Moment hierarchy for the spin-1/2 XXZ model on a modulated face-centred cubic lattice, J = (1, 0.8), Δ = 2

Spins 1/2 with Pauli matrices X, Y, Z sit on an infinite face-centred cubic lattice with a periodic pattern of couplings. Its 3D cell has four sites (A1 to A4), and A2(0,1,0) is A2 shifted by (0,1,0) cells. Each cell's 24 bonds form two symmetry classes:
class 1, J₁ = 1: A1–A2, A1–A2(0,1,0), A1–A3, A1–A3(1,0,0), A1–A4(1,0,0), A1–A4(1,0,−1), A2–A3, A2–A3(0,0,1), A2–A4(0,−1,0), A2–A4(1,−1,0), A3–A4(0,0,−1), A3–A4(0,−1,−1) (making a connected net)
class 2, J₂ = 0.8: A1–A2(0,0,−1), A1–A2(0,1,−1), A1–A3(0,1,0), A1–A3(1,1,0), A1–A4, A1–A4(0,0,−1), A2–A3(1,0,0), A2–A3(1,0,1), A2–A4, A2–A4(1,0,0), A3–A4, A3–A4(0,−1,0) (making a connected net)
H = Σ J (XᵢXⱼ + YᵢYⱼ + Δ ZᵢZⱼ) counts each bond once, with Δ = 2. Bound the ground-state energy per site, e.

Bounds and proved ranges are rounded outwards (lower ends down, upper ends up). Gaps and percentages come from the printed numbers.

Let t₁, t₂ be the means of ⟨XX + YY⟩ over each class and z₁, z₂ those of ⟨ZZ⟩ over each class. Then e = 3t₁ + 2.4 t₂ + 6z₁ + 4.8 z₂. Averaged over spin rotations about z, a bond has ⟨XX⟩ = ⟨YY⟩ = t/2. One bond splits into blocks with ZZ = −1 and 1, with levels −4, 0, 2 in class 1; −3.2, 0, 1.6 in class 2. Term by term, e ≥ −3 × 4 − 3 × 3.2 = −21.6000.

Any state bounds e from above. These repeat a unit along the given cell vectors, perhaps with commuting or disjoint gates on top, so that interval arithmetic can evaluate them on the infinite lattice.
optimized unit | repeated by | e ≤
four unentangled spins | (1,0,0) (0,1,0) (0,0,1) | −3.6 + 10⁻⁶
four spins with 24 commuting gates exp(−iθSᶻSᶻ), one a bond, in local axes | (1,0,0) (0,1,0) (0,0,1) | −4.0332
one 16-site cluster | (1,1,1) (1,1,−1) (1,−1,1) | −3.8633
one 16-site cluster joined by four 4-site gates | (1,1,1) (1,1,−1) (1,−1,1) | −3.9702

The matrix ⟨P†Q⟩ over any list of operators is positive semidefinite in every state. A ground state averaged over symmetries keeps its energy, so entries can be equated under translations and 12 point operations, and many vanish or coincide by spin symmetries and time reversal. Optimizing over the remaining entries, or moments, is a semidefinite program, whose dual certificate is verified in interval arithmetic. The list is centred on A1, with 1 included, and reach is the sum of an operator's sites' distances from the centre, in bonds. For example, with A1, A2, A4, A3 as sites 0 to 3, the matrix's real part includes
P \ Q | X₀ | X₁ | X₂ | iZ₀Y₂ | iZ₀Y₃
X₀ | 1 | (1/2)t₁ | (1/2)t₂ | (1/2)t₂ | (1/2)t₁
X₁ | (1/2)t₁ | 1 | (1/2)t₂ | 0 | 0
X₂ | (1/2)t₂ | (1/2)t₂ | 1 | −z₂ | 0
iZ₀Y₂ | (1/2)t₂ | 0 | −z₂ | 1 | (1/2)t₂
iZ₀Y₃ | (1/2)t₁ | 0 | 0 | (1/2)t₂ | 1

rung | operators added (how many) | moments | e ≥ | relative gap to −4.0332 | uncertified t₁, t₂, z₁, z₂ | seconds
1 | X, Y, Z to reach 1 (39); H's own bond strings to reach 1 (36) | 18 | −5.1306 | 27% | −0.43, −0.36, −0.30, −0.25 | <0.1
2 | X, Y, Z to reach 3 (441); H's own bond strings to reach 2 (108) | 822 | −5.1305 | 27% | −0.43, −0.36, −0.30, −0.25 | 0.9
3 | other Pauli strings on bonds to reach 2 (216) | 1365 | −4.3865 | 8.8% | −0.31, −0.22, −0.31, −0.23 | 2

Starting from rung 3's −4.3865, each group of operators is either dropped or extended by one shell:
operators | e ≥ if dropped | next reach (how many) | moments | e ≥ if extended
X, Y, Z | −5.1305 | not run | – | –
H's own bond strings | −4.3865 | not run | – | –
other Pauli strings on bonds | −5.1305 | not run | – | –

Rung 3 raises the −21.6000 found by hand to −4.3865, with a separate certificate that isn't printed. So −4.3865 ≤ e ≤ −4.0332, which is 0.4332 to 0.7865 below the unentangled state's −3.6. Diagonalizing 16 sites with periods (1,1,1) (1,1,−1) (1,−1,1) gives an uncertified −4.0486. Minimizing and maximizing a mean under rung 3 and e ≤ −4.0332 bounds it too.
symmetry-averaged mean | rung 3, uncertified | best trial state | proved range
t₁ | −0.308 | −0.159 | −0.538 to −0.041
t₂ | −0.216 | −0.104 | −0.452 to 0.049
z₁ | −0.310 | −0.309 | not run
z₂ | −0.225 | −0.303 | −0.334 to −0.048
XX on A1–A1(1,0,0) (2 steps) | 0.159 | not run | −0.193 to 0.577
XX on A1–A2(1,0,0) (2 steps) | 0.050 | not run | −0.217 to 0.276
XX on A1–A2(0,−1,0) (3 steps) | −0.079 | not run | −0.457 to 0.335
XX on A1–A2(0,0,1) (3 steps) | −0.076 | not run | not run

At other values of Δ, rung 3 and a state with commuting gates, its repeating unit and angles chosen afresh for each row, give these bounds, beside the rung's uncertified means:
Δ | e ≥ | e ≤ | relative gap | t₁ | t₂ | z₁ | z₂ | XX on A1–A1(1,0,0)
0.5 | −2.6643 | −2.2248 | 20% | −0.48 | −0.36 | −0.16 | −0.11 | 0.32
1 | −3.1121 | −2.4484 | 27% | −0.43 | −0.32 | −0.22 | −0.16 | 0.28
1.5 | −3.6950 | −3.2210 | 15% | −0.37 | −0.27 | −0.27 | −0.20 | 0.23
2.5 | −5.1542 | −4.8702 | 5.8% | −0.26 | −0.18 | −0.33 | −0.24 | 0.11
3 | −5.9608 | −5.7229 | 4.2% | −0.22 | −0.16 | −0.33 | −0.27 | 0.09
4 | −7.6358 | −7.4568 | 2.4% | −0.17 | −0.13 | −0.33 | −0.29 | 0.06